Adsorbed layer on the rectangular lattice, with V₁, V₂ and W

The infinite rectangular lattice consists of the integer points (x, y), with metric R² = x² + 2y². Each site has an occupation n = 0 or 1, and H = Σ V nᵢnⱼ + Σ W nᵢnⱼnₖ, counting each pair once, with couplings labelled by symmetry class. The particles model adatoms on the hollow sites of an fcc(110) face, ignoring any lower symmetry of the substrate. W acts on every image of the straight row (0,0), (0,1), (0,2) (1 per site).

class | R² | example | pairs per site
1 | 1 | (0,0) to (1,0) | 1
2 | 2 | (0,0) to (0,1) | 1

Bound the least energy per site E₀ at each coverage θ from 0 to 1, for (V₁, V₂, W) = (3, 1, 1), (−4, 1, 1), (6, −1, 1), (20, 19, −3), (4, −2, −1) and (−10, 5, −1).

With spatial averages θ = ⟨n⟩, P = ⟨nᵢnⱼ⟩ and T = ⟨nᵢnⱼnₖ⟩, the energy per site is E = V₁P₁ + V₂P₂ + WT. An inequality that holds in every state of a small cluster can be averaged over all the cluster's symmetry images. That makes it a linear constraint on these moments in any configuration, periodic or not. Below, a, b, c, … are the values on a cluster's sites, in order, and brackets give the classes of their pairs. Coexisting domains of two structures attain the chord between their points (θ, E). Kanamori's method proves a chord to be E₀ by writing E minus the chord as a sum of nonnegative terms.

For (3, 1, 1), E = 3P₁ + P₂ + T. A search of periodic cells suggests these structures, with moments (θ, P₁, P₂, T):
I: the empty lattice; (0, 0, 0, 0); E = 0
II: particles only where x + y ≡ 0 mod 2 (2-site cell); (1/2, 0, 0, 0); E = 0
III: vacancies only where x − y ≡ 0 mod 3 (3-site cell); (2/3, 1/3, 1/3, 0); E = 4/3
IV: the full lattice; (1, 1, 1, 1); E = 5

Chord I–II is exact, as E = 3P₁ + P₂ + T ≥ 0.
On the pair a (0,0), b (0,1) [in class 2], L₁ = ⟨(1−a)(1−b)⟩ = 1 − 2θ + P₂ ≥ 0.
On (0,0), (1,0) [in class 1], L₂ = ⟨(1−a)(1−b)⟩ = 1 − 2θ + P₁ ≥ 0.
Chord II–III is exact, as E − (8θ − 4) = L₁ + 3L₂ + T ≥ 0.
On the straight row a (0,0), b (0,1), c (0,2) [ab, bc in class 2; abc in T], L₃ = ⟨b(1−a)(1−c)⟩ = θ − 2P₂ + T ≥ 0.
Chord III–IV is exact, as E − (11θ − 6) = 3L₁ + 3L₂ + L₃ ≥ 0.

So at chemical potential μ the ground state has θ = 1/2 for 0 < μ < 8 and θ = 2/3 for 8 < μ < 11. A linear program at fixed θ also bounds E₀, starting from the range that the one-site moment leaves each term alone (Fréchet's inequalities). At the θ of II and III these already give E₀ ≥ 0 and 4/3, which they attain. The L add nothing there.

For (−4, 1, 1), E = −4P₁ + P₂ + T. The candidates are:
I: θ = 0, E = 0
V: particles only where y ≡ 0 mod 2 (2-site cell); (1/2, 1/2, 0, 0); E = −2
VI: vacancies only where y ≡ 0 mod 3 (3-site cell); (2/3, 2/3, 1/3, 0); E = −7/3
IV: θ = 1, E = −2

On the sites of L₂, L₄ = ⟨b(1−a)⟩ = θ − P₁ ≥ 0.
Chord I–V is exact, as E + 4θ = 4L₄ + P₂ + T ≥ 0.
Chord V–VI is exact, as E − (−2θ − 1) = L₁ + 4L₄ + T ≥ 0.
Chord VI–IV is exact, as E − (θ − 3) = 3L₁ + L₃ + 4L₄ ≥ 0.
So θ = 1/2 for −4 < μ < −2 and θ = 2/3 for −2 < μ < 1.

For (6, −1, 1), E = 6P₁ − P₂ + T. The candidates are:
I: θ = 0, E = 0
VII: particles only where 2x + y ≡ 0, 1 mod 4 (4-site cell); (1/2, 0, 1/4, 0); E = −1/4
III: θ = 2/3, E = 5/3
IV: θ = 1, E = 6

Chord I–VII is exact, as E + (1/2)θ = (1/2)L₃ + 6P₁ + (1/2)T ≥ 0.
Chord VII–III is exact, as E − ((23/2)θ − 6) = 6L₂ + (1/2)L₃ + (1/2)T ≥ 0.
Chord III–IV is exact, as E − (13θ − 7) = L₁ + 6L₂ + L₃ ≥ 0.
So θ = 1/2 for −1/2 < μ < 23/2 and θ = 2/3 for 23/2 < μ < 13. At θ = 1/2 the linear program's bound, with Fréchet's inequalities always kept, drops from −1/4 to −1/2 without L₃. No other single L matters there.

For (20, 19, −3), E = 20P₁ + 19P₂ − 3T. The candidates are:
I: θ = 0, E = 0
II: θ = 1/2, E = 0
IV: θ = 1, E = 36

On the sites of L₃, ⟨ab(1−c) + bc(1−a)⟩ = 2P₂ − 2T, so L₅ = P₂ − T ≥ 0.
Chord I–II is exact, as E = 3L₅ + 20P₁ + 16P₂ ≥ 0.
Chord II–IV is exact, as E − (72θ − 36) = 16L₁ + 20L₂ + 3L₅ ≥ 0.
So θ = 1/2 for 0 < μ < 72. At θ = 1/2 the linear program's bound drops from 0 to −3/2 without L₅. No other single L matters there.

For (4, −2, −1), E = 4P₁ − 2P₂ − T. The candidates are:
I: θ = 0, E = 0
VIII: particles only where x ≡ 0 mod 2 (2-site cell); (1/2, 0, 1/2, 1/2); E = −3/2
IV: θ = 1, E = 1

Chord I–VIII is exact, as E + 3θ = 3L₃ + 4L₅ + 4P₁ ≥ 0.
Chord VIII–IV is exact, as E − (5θ − 4) = 4L₂ + 3L₃ + 4L₅ ≥ 0.
So θ = 1/2 for −3 < μ < 5.

For (−10, 5, −1), E = −10P₁ + 5P₂ − T. The candidates are:
I: θ = 0, E = 0
V: θ = 1/2, E = −5
IV: θ = 1, E = −6

Chord I–V is exact, as E + 10θ = 10L₄ + L₅ + 4P₂ ≥ 0.
Chord V–IV is exact, as E − (−2θ − 4) = 4L₁ + 10L₄ + L₅ ≥ 0.
So θ = 1/2 for −10 < μ < −2. At θ = 1/2 the linear program's bound drops from −5 to −11/2 without L₅. No other single L matters there.

The searches whose results were kept took 0.5 s.